Glauber dynamics of the Ising ferromagnet in a field on the diamond lattice

Every site of the diamond lattice (each site has 4 neighbours) has a spin + or −. A configuration's weight has a factor 2 per bond with equal spins and 3 per +. At rate 1 each site is redrawn given the rest. Bound the generator's least nonzero decay rate Δ, for all large periodic systems whose sides are multiples of 6 cells.

All bounds and ranges are rounded outwards (lower limits down, upper ones up). The percentage width comes from the printed bounds.

Dobrushin's bound. A one-site difference between two coupled copies heals at rate 1. It spreads to a neighbour no faster than its influence, the total variation by which it changes that neighbour's law. So Δ ≥ 1 − Σ influence. Throughout, outside neighbours are treated as independent, even if shared or adjacent, which only adds cases. A site's law, as one neighbour (the partner) changes, with one row for each value of its odds:
other neighbours | odds +:− without the partner | P(+) if the partner is +, − | influence
+++ | 24:1 | 48/49, 12/13 | 36/637
++− | 6:1 | 12/13, 3/4 | 9/52
+−− | 3:2 | 3/4, 3/7 | 9/28
−−− | 3:8 | 3/7, 3/19 | 36/133
Here 1 − (4·9/28) is −2/7, so it fails.

Pairs. Minus the generator is a sum H of projectors hₓ = 1 − (conditional average over site x), which commute unless adjacent, so H² ≥ H + Σ{h,h′} over bonds. Also {h,h′} ≥ −c(h + h′), with c the two sites' maximal correlation given the rest. The largest distinct values:
their odds without each other | joint weights | c²
3:2, 3:2 | [[9,3], [3,4]] | 27²/(12·7·12·7) = 81/784
So the largest c equals the largest influence, and this gains nothing on Dobrushin.

Clusters. A semidefinite program shares the products in H² among the bonds and the connected sets of k sites, so that each set's Σb{h,h′} + Σah is ≥ 0 for every boundary. Then Δ ≥ 1 − Σa, summed over the sets that contain a site.
k | shapes | boundary cases | Δ ≥ (each a constant) | Δ ≥ (each a depends on the neighbours) | unknowns in the latter | seconds
2 | 1 | 10 | fails (≈ −0.29) | fails (≈ −0.013) | 8 | 0.01
3 | 1 | 40 | fails (≈ −0.24) | 0.0680 | 27 | 0.05
4 | 2 | 128 | fails (≈ −0.14) | 0.186 | 50 | 0.6
5 | 3 | 519 | fails (≈ −0.062) | 0.313 | 105 | 17
Without the positive products of non-neighbours, k = 5 gives 0.0324.

Upper bound. Δ ≤ ⟨H²⟩/⟨H⟩ for any test function. Take Σεₓuₓ, with u = 1, −1 on +, − and ε of one sign. With dₓ = hₓuₓ, the ratio is 1 + 2Σ_bonds Re(ε*ε′)⟨dd′⟩/Σ_sites |ε|²⟨d²⟩. Each average lies between its extremes over all boundary conditions of a surrounding patch:
patch | ⟨d²⟩ | ⟨dd′⟩ | Δ ≤
8 sites (0.01 s) | 0.099 to 0.694 | −0.182 to −0.006 | 0.966
10 sites (0.01 s) | 0.1 to 0.66 | −0.173 to −0.006 | 0.964
14 sites (0.02 s) | 0.101 to 0.563 | −0.141 to −0.006 | 0.958
20 sites (0.6 s) | 0.102 to 0.392 | −0.0878 to −0.0067 | 0.932
Per cell, the last is 1 + (−8·0.0067)/(2·0.392). So 0.313 ≤ Δ ≤ 0.932, a width of 66% of the upper bound.